How much do the electrons of Th⁴¹⁺ repel?

Th⁴¹⁺ (indium-like thorium) has 49 electrons and a fixed nucleus, with H = Σᵢ(−½∇ᵢ² − 90/rᵢ) + W (continuum, nonrelativistic, atomic units), where W sums 1/rᵢⱼ over 1176 pairs. Bound ⟨W⟩ and ⟨Σ1/rᵢ⟩ in an exact ground state, of energy E.

Bounds are rounded outwards (lower ones down, upper ones up). The gap and percentages come from the printed numbers.

The Hartree–Fock determinant [Kr] 4d¹⁰ 4f³ ⁴I° gives E ≤ −23361. So for any number t, a lower bound L on H + tW gives, in the ground state, t⟨W⟩ ≥ L − E ≥ L + 23361. Smearing the 49 electrons to Gaussians of width s lowers their repulsion, and their difference from a screening charge (charges q shaped like exp(−r²/a²)) has a positive Coulomb energy. Dropping that square gives Onsager's inequality W ≥ Σᵢu(rᵢ) − D, with u(r) = maxₛ[Σq erf(r/√(a² + s²))/r − 1/(√(2π)s)] and D = ΣΣqq′/√(π(a² + a′²)). That leaves independent electrons, whose lowest levels we add up. At t = 0, (q, a) = (1.6, 0.016), (5.4, 0.044), (16, 0.11), (25.9, 0.29) gives D ≤ 5677.12 (the unrounded sum of self-energies near 63.8, 264, 928, 923 and cross terms near 208, 260, 161, 823, 538, 1508). At a few radii, with one term for each Gaussian and the smeared electron's self-energy last, adding the terms as rounded:

r | best s | u(r) | screened charge 90 − ru
0.01 | 0.012 | 83 + 131 + 163 + 101 − 33 = 445 | 85.6
0.02 | 0.014 | 65 + 124 + 161 + 100 − 28 = 422 | 81.6
0.05 | 0.023 | 31.6 + 91.3 + 150.7 + 99.5 − 17.3 = 355.8 | 72.2
0.1 | 0.037 | 16.0 + 53.2 + 124.3 + 96.2 − 10.8 = 278.9 | 62.1
0.2 | 0.065 | 8.0 + 27.0 + 77.9 + 85.3 − 6.1 = 192.1 | 51.6
0.5 | 0.17 | 3.20 + 10.80 + 31.98 + 49.97 − 2.35 = 93.60 | 43.2
1 | 0.41 | 1.60 + 5.40 + 15.99 + 25.77 − 0.97 = 47.79 | 42.2

Lower bounds on the filled levels of −½∇² − 90/r + u are 1s² −3620.84, 2s² −683.58, 2p⁶ −664.80, 3s² −219.63, 3p⁶ −210.33, 3d¹⁰ −192.61, 4s² −95.59, 4p⁶ −91.26, 4d¹⁰ −83.21, 4f³ −72.75, so E ≥ −18014.07 − 5677.12 ≥ −23692. That gap, 331 or 1.4% of the upper bound's size, gets divided by t, so t can't be small, while a large t distorts the atom.

The ground state's kinetic energy is |E| (virial theorem), so rescaling it gives the sharper 2|E| − t⟨W⟩ ≤ 2√(|E||L|). As |E| − √(|E||L|) grows with |E| here, 23361 may stand for |E|. The table shows both versions.

t | L | ⟨W⟩, plain | ⟨W⟩, rescaled
−1 | −29616 | ≤ 6255 | ≤ 5885
−0.95 | −29289 | ≤ 6240 | ≤ 5888
−0.7 | −27699 | ≤ 6198 | ≤ 5934
−0.5 | −26486 | ≤ 6250 | ≤ 6054
−0.3 | −25327 | ≤ 6554 | ≤ 6421
−0.15 | −24494 | ≤ 7554 | ≤ 7464
0.15 | −22922 | ≥ 2926 | ≥ 2940
0.3 | −22185 | ≥ 3920 | ≥ 3970
0.5 | −21256 | ≥ 4210 | ≥ 4309
0.7 | −20402 | ≥ 4227 | ≥ 4370
1 | −19256 | ≥ 4105 | ≥ 4303
1.5 | −17797 | ≥ 3709 | ≥ 3961

At t = −1, the repulsion is gone, and L = −90²(2/2 + 8/8 + 18/18 + 21/32). Hence ⟨W⟩ ≤ 2(23361 − √(23361 × 29616))/(−1) ≤ 5885.

At t = 0.7, with u and D multiplied by 1.7, (q, a) = (1.9, 0.017), (6.4, 0.052), (17.7, 0.14), (22.3, 0.46) gives 1.7D ≤ 7610.52 (the unrounded sum of self-energies near 144, 534, 1518, 733 and cross terms near 426, 457, 177, 1455, 591, 1575) and, per electron, the lower bounds 1s² −3407.76, 2s² −526.46, 2p⁶ −498.54, 3s² −113.42, 3p⁶ −101.04, 3d¹⁰ −77.23, 4s² −25.38, 4p⁶ −20.86, 4d¹⁰ −12.89, 5s² −7.41, 5p −6.19, so H + tW ≥ −12790.89 − 7610.52 ≥ −20402. Hence ⟨W⟩ ≥ 2(23361 − √(23361 × 20402))/0.7 ≥ 4370.

So 4370 ≤ ⟨W⟩ ≤ 5885, around the determinant's 5497. The width is 28% of that value and 4.6 times the energy gap, and rescaling removed 23% of the plain interval. The virial theorem also gives 90⟨Σ1/rᵢ⟩ = ⟨W⟩ + 2|E|, so ⟨Σ1/rᵢ⟩ is between (4370 + 46722)/90 ≥ 567 and (5885 + 47384)/90 ≤ 592. The determinant has 2 × 89.4 + 2 × 21.2 + 6 × 21.2 + 2 × 8.4 + 6 × 8.4 + 10 × 8.3 + 2 × 4.0 + 6 × 4.0 + 10 × 3.9 + 3 × 3.7 ≈ 581, subshell by subshell. The ratio of repulsion to nuclear attraction, ⟨W⟩/(⟨W⟩ + 2|E|), lies between 0.084 and 0.112.